Ising network of six spins with a mode that stretches three bonds

With Pauli matrices X, Y, Z, and no cut-off on the quanta, whose energy is the unit,
H = h + a†a + gV(a + a†), g = 0.5,
h = X₁ + X₂ + X₃ + X₄ + X₅ + X₆ + 0.25(Z₁Z₂ + Z₂Z₃ + Z₃Z₄ + Z₃Z₅ + Z₃Z₆ + Z₄Z₅ + Z₄Z₆ + Z₅Z₆),
V = Z₁Z₂ + Z₃Z₄ + Z₅Z₆.
Enclose the lowest energy E.

Bounds are rounded outwards (lower ones down, upper ones up). Gaps come from the printed numbers.

h has the lowest level −6.106. With |A|² = A†A, dropping |a + gV|² leaves h − 0.25V² ≥ −7.001, where
V² = 3 + 2(Z₁Z₂Z₃Z₄ + Z₁Z₂Z₅Z₆ + Z₃Z₄Z₅Z₆).
The bound ignores the commutators
C = [h, V] = −2i(Y₁Z₂ + Z₁Y₂ + Y₃Z₄ + Z₃Y₄ + Y₅Z₆ + Z₅Y₆),
D = [V, C] = −4(X₁ + X₂ + X₃ + X₄ + X₅ + X₆),
C†C = 24 + 8(X₁X₂ + X₃X₄ + X₅X₆) + 8(Y₁Z₂Y₃Z₄ + Y₁Z₂Z₃Y₄ + Z₁Y₂Y₃Z₄ + Z₁Y₂Z₃Y₄ + Y₁Z₂Y₅Z₆ + Y₁Z₂Z₅Y₆ + Z₁Y₂Y₅Z₆ + Z₁Y₂Z₅Y₆ + Y₃Z₄Y₅Z₆ + Y₃Z₄Z₅Y₆ + Z₃Y₄Y₅Z₆ + Z₃Y₄Z₅Y₆).

Eigenstates have ⟨[H, Va]⟩ = ⟨(C − V)a − gV²⟩ = 0. Adding cg times this and its adjoint turns the square into |a + g(1 − c)V − gcC|², and leaves h − g²[(1 + c²)V² − c(1 − c)D + c²C†C]. Its lowest level, a lower bound on E for any c, is at least −6.754 at c = 0.05, −6.587 at 0.1, −6.501 at 0.15, −6.504 at 0.2 and −6.618 at 0.25 (near the best of eleven values tried, 20 ms in all). For c = 0.15 the operator is
h − 0.255625V² + 0.031875D − 0.005625C†C = −0.901875 + 0.8725(X₁ + X₂ + X₃ + X₄ + X₅ + X₆) − 0.045(X₁X₂ + X₃X₄ + X₅X₆) + 0.25(Z₁Z₂ + Z₂Z₃ + Z₃Z₄ + Z₃Z₅ + Z₃Z₆ + Z₄Z₅ + Z₄Z₆ + Z₅Z₆) − 0.045(Y₁Z₂Y₃Z₄ + Y₁Z₂Z₃Y₄ + Z₁Y₂Y₃Z₄ + Z₁Y₂Z₃Y₄ + Y₁Z₂Y₅Z₆ + Y₁Z₂Z₅Y₆ + Z₁Y₂Y₅Z₆ + Z₁Y₂Z₅Y₆ + Y₃Z₄Y₅Z₆ + Y₃Z₄Z₅Y₆ + Z₃Y₄Y₅Z₆ + Z₃Y₄Z₅Y₆) − 0.51125(Z₁Z₂Z₃Z₄ + Z₁Z₂Z₅Z₆ + Z₃Z₄Z₅Z₆).

The adiabatic bound works with the coordinate q = (a + a†)/2 instead. The zero-point energy of an oscillator of frequency κ gives a†a ≥ (1 − κ²)q² − (1 − κ)/2, and what is left can be minimized at each q. The lowest level of h + qV is concave in q, so it lies above its chords, and its slope is at most 3 in size. At q = −1.75, −1.5, …, 1.75 it is at least −7.818, −7.347, −6.934, −6.59, −6.326, −6.154, −6.08, −6.107, −6.23, −6.445, −6.74, −7.105, −7.53, −8.003, −8.518. With κ = 0.35 the worst piece is −5.645 − 1.46q + 0.8775q² − 0.325, at q ≈ 0.832, so E ≥ −6.578. A finer and wider grid gives −6.572 at κ = 0.4, and a coherent state at q = 0.5625 gives E ≤ −6.194.

Ritz gives −6.283 with 1 quantum, −6.334 with 2, −6.3600 with 4 and −6.3622798 with 8. From below, E ≥ x if every 64×64 pivot Fₙ = h + n − x − (n + 1)g²VFₙ₊₁⁻¹V is positive, where a completed square shows Fₙ ≥ n/2 for large n. With that and Ritz at 22 quanta, E is in [−6.3622834, −6.3622833] (0.1 s). Relative to the shift from h's level (≈ 0.256) the gaps are 249% (square), 54% (commutator) and 82% (adiabatic).

uncertified means | h | V² | D | C†C
lowest level at c = 0 | −5.98 | 4.10 | 22.86 | 35.24
at c = 0.15 | −5.98 | 4.06 | 22.69 | 37.34
Ritz state, with ⟨a†a⟩ ≈ 0.26 | −5.83 | 3.85 | 22.09 | 46.83

As g varies, with the lower bounds on the left:
g | square | commutator (c) | adiabatic (κ) | E | coherent state
0.125 | −6.156 | −6.126 (0.15) | −6.158 (0.94) | [−6.118, −6.117] | −6.107
0.25 | −6.308 | −6.187 (0.15) | −6.239 (0.82) | [−6.154, −6.153] | −6.113
0.375 | −6.579 | −6.302 (0.15) | −6.363 (0.65) | [−6.225, −6.224] | −6.129
0.5 | −7.001 | −6.501 (0.15) | −6.572 (0.4) | [−6.363, −6.362] | −6.194
0.75 | −8.517 | −7.759 (0.1) | −7.987 (0.05) | [−7.576, −7.575] | −7.502
1 | −11.399 | −10.932 (0.05) | −11.286 (0.05) | [−10.814, −10.813] | −10.789